Second-order bounds on the dipole moment μ_y of β-alanine

β-Alanine, C₃H₇NO₂, has the SMILES NCCC(=O)O, whose order numbers its heavy atoms. The conformer taken has these (x, y, z) in Å: N1 (0.10, 0.14, 2.19), C2 (0.04, −0.53, 0.89), C3 (0.03, 0.51, −0.22), C4 (0.06, −0.10, −1.60), O5 (0.09, −1.29, −1.86), O6 (0.04, 0.85, −2.57), H on N1 (−0.79, 0.60, 2.38), H on N1 (0.21, −0.55, 2.93), H on C2 (−0.82, −1.21, 0.76), H on C2 (0.94, −1.15, 0.79), H on C3 (0.89, 1.18, −0.12), H on C3 (−0.85, 1.16, −0.15), H on O6 (0.06, 0.37, −3.42). Ĥ is the Coulomb Hamiltonian of 36 electrons (12 more are frozen) in 19 orbitals: 7a² 8a² 9a² 10a² 11a² 12a² 13a² 14a² 15a² 16a² 17a² 18a² 19a² 20a² 21a² 22a² 23a² 24a² of Hartree–Fock (RHF) in cc-pVDZ, and the lowest of the 13 virtual combinations closest to the STO-3G space. Its rounded integrals define a finite-basis problem, not the continuum one. Energies are in Eh, with totals counted from E(RHF) = −321.897 Eh. The Fock levels are 7a −1.458 (45% on O6), 8a −1.354 (46% on O5), 9a −1.184 (50% on N1), 10a −1.040 (37% on C3), 11a −0.881 (25% on H), 12a −0.788, 13a −0.699 (49% on O5), 14a −0.691 (23% on O6), 15a −0.670 (30% on H), 16a −0.637, 17a −0.609 (28% on O6), 18a −0.581 (26% on O6), 19a −0.550 (20% on N1), 20a −0.526 (32% on C3), 21a −0.498 (44% on H), 22a −0.475 (57% on O5), 23a −0.448 (70% on O5), 24a −0.397 (76% on N1) and 25a 0.251 (61% on C4). Percentages are uncertified weights of orbitals on atoms (all H together) and, below, of vectors in excitations i → a of the RHF determinant (only the largest are listed).

ψ is the lowest of 190 ¹A states (in C₁), and A is the dipole moment μ_y, Σqy over all charges q, about the centre of nuclear charge (in D). Operators are projected on these states. Enclose ⟨A⟩ in ψ with a width quadratic in the error of the trial states φ: Ritz vectors in the Hartree–Fock determinant's Krylov spaces. A sharp floor under the second level may be used. Bounds are rounded outwards. Widths are taken from the printed bounds; other table entries, intermediate steps and diagnostics use unrounded values.

As exceptions, shares of the width and ratios quoted in the text come from the printed numbers. The bound s on the sine of φ's angle to ψ is rounded up.

The one-electron matrix of A has the rounded eigenvalues −5.95, −5.4, −4.49, −4.19, −3.4, −2.93, −2.26, −1.43, −1.4, −0.28, 0.14, 0.4, 1.47, 3.42, 3.83, 4.89, 5.51, 5.78, 7.37, and the frozen electrons add 0.60. Filling the unrounded ones from either end with 18 pairs gives A₋ = −12 ≤ A ≤ A₊ = 14.7. The second ¹A level (88% 23a → 25a), rounded down, is β = 0.244. A verified Cholesky factorization of Ĥ − β plus a rank-one term proves that only ψ lies below it (this step needs the whole matrix, and is not timed below). Let E and a be the means in φ, r = (Ĥ − E)φ, σ = ‖r‖ and f = (A − a)φ. By Temple and Eckart, the sine of φ's angle to ψ is at most s = σ/√(σ² + (β − E)²).

For x ⊥ φ, subtracting [Ĥ, |x⟩⟨φ| − |φ⟩⟨x|] from A leaves ⟨A⟩ unchanged since ψ is an eigenstate (the hypervirial theorem). In φ, the mean becomes a′ = a − 2⟨r, x⟩ and the spread ρ = ‖f − Kx‖, where K is Ĥ − E projected off φ. Splitting ψ along and across φ then puts ⟨A⟩ between a′ ∓ 2sρ + s²(A∓ − a′ ∓ 2σ‖x‖), and solving Kx ≈ f removes the term linear in s.

Krylov 6 has E = −0.0225 and σ = 0.002588, so s = 0.002588/√(0.002588² + 0.2665²) ≈ 0.00972. It has a = 0.41960, ‖f‖ = 3.805 and ⟨r, f⟩ = 0.00318. On f, K has mean 0.47205 and root mean square 0.47874, so the best multiple is x = (0.47205/0.47874²) f = 2.06 f, with ρ = 3.805×√(1 − (0.47205/0.47874)²) ≈ 0.634. With x minimizing ρ among m vectors f, Kf, …:
m | ms | ρ | ‖x‖ | a′ | 2sρ | lower | upper
0 | – | 3.80 | 0 | 0.41960 | 0.0739 | 0.34 | 0.50
1 | 0.3 | 0.634 | 7.84 | 0.40648 | 0.0123 | 0.392 | 0.421
2 | 1 | 0.261 | 8.11 | 0.40670 | 0.00507 | 0.400 | 0.414
4 | 2 | 0.0601 | 8.18 | 0.40667 | 0.00117 | 0.4043 | 0.4092
8 | 3 | 0.00164 | 8.19 | 0.40660 | 3.18×10⁻⁵ | 0.4053 | 0.4080
16 | 5 | 1.16×10⁻⁵ | 8.19 | 0.40660 | 2.26×10⁻⁷ | 0.4054 | 0.4080

At m = 8 the bounds are 0.40660 − 3.18×10⁻⁵ − 9.43×10⁻⁵×(12.41 + 0.042) and 0.40660 + 3.18×10⁻⁵ + 9.43×10⁻⁵×(14.29 + 0.042). The two terms in ρ are then 2.4% of the width, against 92% at m = 0. The last x is 90% 22a → 25a, and its largest contributions to a′ − a are −0.013 (22a → 25a) and 0.0015 (22a² → 25a²).

Diagonalization gives 0.40661, from which these errors are counted. Each row uses the first m within 15% of its best width, and the last column divides its width by 0.410, the distance from RHF's 0.817 to the uncertified true 0.407 (A₋ or A₊ marks a bound no better than that):
φ | dimension | σ | s | error of a | of the last a′ | width at m = 0 | m used | lower | upper | relative width
RHF | 1 | 0.160 | 0.549 | 0.41 | 0.059 | 18 | 4 | −4.3 | 5.8 | 25
Krylov 2 | 2 | 0.0709 | 0.261 | 0.35 | 0.0011 | 6.0 | 4 | −0.6 | 1.6 | 5.4
Krylov 4 | 4 | 0.0179 | 0.0670 | 0.14 | 0.00044 | 1.3 | 4 | 0.34 | 0.49 | 0.37
Krylov 6 | 6 | 0.00259 | 0.00972 | 0.013 | −1.1×10⁻⁵ | 0.16 | 8 | 0.4053 | 0.4080 | 0.0066
Krylov 8 | 8 | 0.000541 | 0.00204 | 0.0012 | −1.0×10⁻⁶ | 0.032 | 8 | 0.40655 | 0.40668 | 0.00032

From Krylov 2 to Krylov 8, s falls 130-fold, the plain width 190-fold and the corrected one 17000-fold. The RHF value, 0.817437, is first excluded by Krylov 4, and Krylov 8 proves that correlation in this space lowers ⟨A⟩ by 0.41075 to 0.41089 D. ⟨A⟩ is positive, as Krylov 4 is the first to prove. Of the uncertified shift, −0.410, changes of occupation (chiefly 15a −0.003, 16a −0.005, 17a −0.003, 22a −0.030 and 25a +0.044) supply −0.010. The other −0.400 is off-diagonal, A_pq times the density matrix, with its largest terms from 22a–25a (2×2.81×(−0.0462) ≈ −0.26) and 16a–22a (2×2.36×(−0.0107) ≈ −0.051).

Changing C4–O6 from 1.36 Å (moving its two sides rigidly), with new orbitals, Krylov 8 gives:
C4–O6 | RHF | range | s | m | ρ | a′ | lower | upper
1.20 Å | 1.45 | [−12, 13.8] | 0.0019 | 8 | 0.0015 | 1.12860 | 1.12854 | 1.12865
1.60 Å | −0.02 | [−12.3, 15.9] | 0.0021 | 8 | 0.0020 | −0.48914 | −0.48921 | −0.48906
1.80 Å | −0.63 | [−12.7, 16.6] | 0.0021 | 16 | 1.6×10⁻⁵ | −1.11268 | −1.11274 | −1.11260
2.20 Å | −1.77 | [−20.5, 12] | 0.042 | 8 | 0.029 | −0.663 | −0.700 | −0.638

So ⟨A⟩ is lower at 1.80 Å than at any other value shown, and it has opposite signs at 1.36 Å and 1.60 Å.